18 free fermions in a floor plan of eleven rectangles

· · · A ·
B C D E ·
F G H I J
· K · · ·

The lettered columns are 1, 1, 1, 2 and 1 wide, and the rows, from the top, 3, 1, 1 and 1 high. Spinless fermions fill the lowest 18 levels λₙ of the continuum −∇² in their union, which has hard walls. Bound each level and the total energy. Is Weyl's two-term formula a bound?

Bounds are rounded outwards (lower ones down, upper ones up). Gaps and percentages come from the printed numbers.

With area 18, the Li–Yau bound on the sum is 2π×18²/18 ≥ 113.0. Cutting the region into rectangles, and freeing each side that isn't entirely wall, lowers every level. A rectangle's levels are π² times the sum of (half-waves/length)² along x and y:

piece | size | hard on | levels/π²
A | 2×3 | left, right, top | (1/2)² + (1/6)² = 5/18; (1/2)² + (1/2)² = 1/2; (1/2)² + (5/6)² = 17/18; 1 + (1/6)² = 37/36; 1 + (1/2)² = 5/4; too high: (1/2)² + (7/6)² = 29/18
BCDFGH | 3×2 | left, top | (1/6)² + (1/4)² = 13/144; (1/2)² + (1/4)² = 5/16; (1/6)² + (3/4)² = 85/144; (5/6)² + (1/4)² = 109/144; (1/2)² + (3/4)² = 13/16; (5/6)² + (3/4)² = 181/144; too high: (7/6)² + (1/4)² = 205/144
EI | 2×2 | bottom | 0 + (1/4)² = 1/16; (1/2)² + (1/4)² = 5/16; 0 + (3/4)² = 9/16; (1/2)² + (3/4)² = 13/16; 1 + (1/4)² = 17/16; too high: 0 + (5/4)² = 25/16
J | 1×1 | right, bottom, top | (1/2)² + 1 = 5/4; too high: (3/2)² + 1 = 13/4
K | 1×1 | left, right, bottom | 1 + (1/2)² = 5/4; too high: 1 + (3/2)² = 13/4

Hard partitions raise every level:

piece | size | levels/π²
AEI | 2×5 | (1/2)² + (1/5)² = 29/100; (1/2)² + (2/5)² = 41/100; (1/2)² + (3/5)² = 61/100; (1/2)² + (4/5)² = 89/100; 1 + (1/5)² = 26/25; 1 + (2/5)² = 29/25; (1/2)² + 1 = 5/4; 1 + (3/5)² = 34/25; 1 + (4/5)² = 41/25; (1/2)² + (6/5)² = 169/100; 1 + 1 = 2; too high: (1/2)² + (7/5)² = 221/100
BCDFGH | 3×2 | (1/3)² + (1/2)² = 13/36; (2/3)² + (1/2)² = 25/36; (1/3)² + 1 = 10/9; 1 + (1/2)² = 5/4; (2/3)² + 1 = 13/9; 1 + 1 = 2; too high: (4/3)² + (1/2)² = 73/36
J, K | 1×1 | 1 + 1 = 2; too high: 1 + 2² = 5

Crouzeix–Raviart levels μₙ on triangles of diameter at most h give 1/λₙ ≤ 1/μₙ + (0.1893h)² (Liu). This proves λ₂₀ ≥ 19.3, which lets the Lehmann–Goerisch method turn 19 piecewise polynomial Ritz functions into lower bounds. Level by level, there are four lower bounds and two upper ones:

n | ≥ cut | ≥ enclosing 6×6 box | ≥ Liu | ≥ Lehmann | ≤ Ritz | ≤ partitioned
1 | 0.61 | 0.54 | 2.26 | 2.28556 | 2.28558 | 2.87
2 | 0.89 | 1.37 | 3.04 | 3.06000 | 3.06001 | 3.57
3 | 2.74 | 1.37 | 3.66 | 3.68046 | 3.68047 | 4.05
4 | 3.08 | 2.19 | 5.18 | 5.21305 | 5.21306 | 6.03
5 | 3.08 | 2.74 | 5.98 | 6.03916 | 6.03919 | 6.86
6 | 4.93 | 2.74 | 7.92 | 8.02987 | 8.02993 | 8.79
7 | 5.55 | 3.56 | 8.28 | 8.35934 | 8.35936 | 10.27
8 | 5.82 | 3.56 | 9.00 | 9.15005 | 9.15012 | 10.97
9 | 7.47 | 4.66 | 10.23 | 10.35050 | 10.35056 | 11.45
10 | 8.01 | 4.66 | 11.06 | 11.18834 | 11.18842 | 12.34
11 | 8.01 | 4.93 | 11.34 | 11.51943 | 11.51960 | 12.34
12 | 9.32 | 5.48 | 11.89 | 12.04063 | 12.04071 | 13.43
13 | 10.14 | 5.48 | 13.05 | 13.23352 | 13.23363 | 14.26
14 | 10.48 | 6.85 | 13.82 | 14.03665 | 14.03684 | 16.19
15 | 12.33 | 6.85 | 14.49 | 14.73963 | 14.73984 | 16.68
16 | 12.33 | 7.12 | 15.13 | 15.37809 | 15.37874 | 19.74
17 | 12.33 | 7.12 | 16.05 | 16.32602 | 16.32675 | 19.74
18 | 12.40 | 7.95 | 16.93 | 17.24748 | 17.24934 | 19.74

Below, bracketing sums the cut and partitioned columns, and the finer Liu row and the last row sum theirs. The other rows are separate runs. Rows with a polynomial degree use Lehmann–Goerisch and Ritz, on meshes that are plain or graded towards the re-entrant corners. Liu's totals are compared with the last upper bound.

method | size | total ≥ | total ≤ | gap/upper | time
bracketing | 5 and 4 pieces | 129 | 210 | 39% | –
Liu, h = 0.56 | 382 edges | 150.7 | – | 17% | 50 ms
Liu, h = 0.14 | 6424 edges | 179.3 | – | 1.4% | 0.8 s
degree 2 | 111 functions | no bound, as Ritz value 19 is 19.86 | 193.9 | – | 9 ms
degree 3 | 268 functions | 178.0 | 182.9 | 2.7% | 40 ms
degree 3, graded | 676 functions | 180.0 | 182.4 | 1.3% | 70 ms
degree 5, graded | 3106 functions | 181.8777 | 181.8822 | 0.0025% | 0.2 s

With perimeter 24, Weyl's (18λ − 24√λ)/(4π) = n − 1/2 gives 2.43, 3.56, 4.61, 5.60, 6.56, 7.49, 8.40, 9.30, 10.2, 11.1, 11.9, 12.8, 13.7, 14.5, 15.3, 16.2, 17.0, 17.9. It is over 0.6% too high for n = 1, 2, 3, 4, 5, 8, 11, 12, 13, 14, 15, 16, 17 and 18 and over 0.6% too low for n = 6, 9 and 10, so it bounds the levels from neither side. Its total is 189.